Bounds on the charge gap of a C₁₀H₁₀ non-Kekulé diradical with one hexagon in the Hubbard model

The molecule is C₁₀H₁₀, with the SMILES [CH2]C1=CC(=C)C=C([CH2])C1=C. Its 10 carbons, numbered in that order, have one π orbital each, and the 10 bonds are 1–2–3–4–5, 6–7–8, 9–10, 2–9, 4–6 and 7–9. The Hamiltonian is H = −t Σ hᵢⱼ + U Σ nᵢ↑nᵢ↓, where hᵢⱼ = Σσ (c†ᵢσ cⱼσ + h.c.) hops along a bond. Here t = 1 and U = 4, so energies are in units of t.

E(N) is the lowest energy of this finite lattice model with N π electrons and any spin. We bound Δ = E(11) + E(9) − 2E(10), the model's ionization energy less its electron affinity.

Bounds are rounded outwards (lower ones down, upper ones up). Differences and percentages come from the printed numbers.

The Hückel levels are ±2.3073, ±1.5356, ±1.4142, ±0.5645 and 0 (twice), so 10 free electrons leave an open shell, with two in the two orbitals at 0. The graph is bipartite, so particle–hole symmetry gives E(11) = E(9) + 4.

energy | N = 9 | N = 10 | N = 11 | second difference
free electrons | −11.6432 | −11.6432 | −11.6432 | 0.0000
least interaction energy | 0 | 0 | 4 | 4
best determinant found (upper bounds) | −5.418 | −4.590 | −1.418 | 2.344
Lanczos vector (upper bounds) | −6.562 | −5.431 | −2.562 | 1.738

The Lanczos vectors have spins 1/2, 1 and 1/2. To prove Δ > 0, lower bounds on E(9) and E(11) must add up to more than 2×(−5.431) = −10.862. For each N we minimize ⟨H⟩ over moments for which ⟨A†B⟩ is a positive semidefinite matrix and ⟨A†(Σnᵢ − N)⟩ = 0, averaging over the symmetry (1↔8, 2↔7, 3↔6), and verify the dual solution in interval arithmetic. For N = 9 and 11 every multiplet has a member with total Sᶻ = ½, so that is fixed too. Rung 0 draws A and B from 1, cᵢσ, nᵢ, nᵢ↑nᵢ↓, cᵢ↑cᵢ↓ and the spins Sᵢ, and each later rung adds a family, all together with adjoints, spin-rotated images and i ↔ j.

rung | added | most moments | seconds | E(9) ≥ | E(10) ≥ | E(11) ≥ | Δ ≥ | Δ ≤
0 | – | 363 | 0.6 | −11.644 | −11.644 | −7.644 | −8.426 | 14.164
1 | nᵢ↓cᵢ↑ on the 10 atoms | 519 | 0.8 | −7.738 | −6.455 | −3.738 | −0.614 | 3.786
2 | Sᶻᵢcⱼ↑ + S⁻ᵢcⱼ↓ on the 10 bonds | 1055 | 3.6 | −7.162 | −5.870 | −3.162 | 0.538 | 2.616
3 | Sᶻᵢcₖ↑ + S⁻ᵢcₖ↓ on the 14 pairs i, k two bonds apart | 2366 | 27 | −6.983 | −5.651 | −2.983 | 0.896 | 2.178
4 | nᵢcⱼ↑ on the 10 bonds | 3529 | 90 | −6.927 | −5.638 | −2.927 | 1.008 | 2.152
5 | c†ᵢσ cⱼσ′ and cᵢσ cⱼσ′ on the 10 bonds | 4123 | 132 | −6.924 | −5.637 | −2.924 | 1.014 | 2.150

Rung 2 is the first to prove Δ > 0. By the last, 10 electrons are favoured over both 9 and 11 for every chemical potential between −5.431 + 6.924 = 1.493 and −2.924 + 5.431 = 2.507. Rung 3 shows that the determinants' 2.344 is too high. The last brackets on the three energies are 0.362, 0.206 and 0.362 wide, which makes that on Δ 1.136 wide, or 65% of the trial states' |Δ|.

Rung 3 gives these bounds when it is told less about the sector.

rung 3 with | E(9) ≥ | E(10) ≥ | E(11) ≥ | Δ ≥ | Δ ≤
no condition on Sᶻ | −6.993 | −5.651 | −2.993 | 0.876 | 2.178
only ⟨Σnᵢ⟩ = N | −6.993 | −5.651 | −2.993 | 0.876 | 2.178

These are some of the last rung's uncertified moments, with the symmetry-averaged trial states' in brackets.

moment | N = 9 | N = 10 | N = 11
⟨n₁⟩ | 0.920 (0.909) | 1.000 (1.000) | 1.080 (1.091)
⟨n₂⟩ | 0.888 (0.899) | 1.000 (1.000) | 1.112 (1.101)
⟨n₃⟩ | 0.873 (0.833) | 1.000 (1.000) | 1.127 (1.167)
⟨n₄⟩ | 0.885 (0.883) | 1.000 (1.000) | 1.115 (1.117)
⟨n₅⟩ | 0.929 (0.945) | 1.000 (1.000) | 1.071 (1.054)
⟨n₉⟩ | 0.904 (0.943) | 1.000 (1.000) | 1.096 (1.058)
⟨n₁₀⟩ | 0.920 (0.945) | 1.000 (1.000) | 1.080 (1.055)
Σ⟨nᵢ↑nᵢ↓⟩ | 0.646 (0.721) | 0.906 (0.919) | 1.645 (1.721)

For other values of U rung 3 gives:

U | E(9) | E(10) | E(11) | Δ ≥ | trial Δ | Δ ≤
1 | [−9.935, −9.864] | [−9.622, −9.544] | [−8.935, −8.864] | 0.218 | 0.360 | 0.516
2 | [−8.658, −8.467] | [−7.982, −7.835] | [−6.658, −6.467] | 0.354 | 0.736 | 1.030
8 | [−5.369, −4.741] | [−3.303, −3.121] | [2.631, 3.259] | 3.504 | 4.760 | 5.124
16 | [−4.228, −3.547] | [−1.713, −1.627] | [11.772, 12.453] | 10.798 | 12.160 | 12.332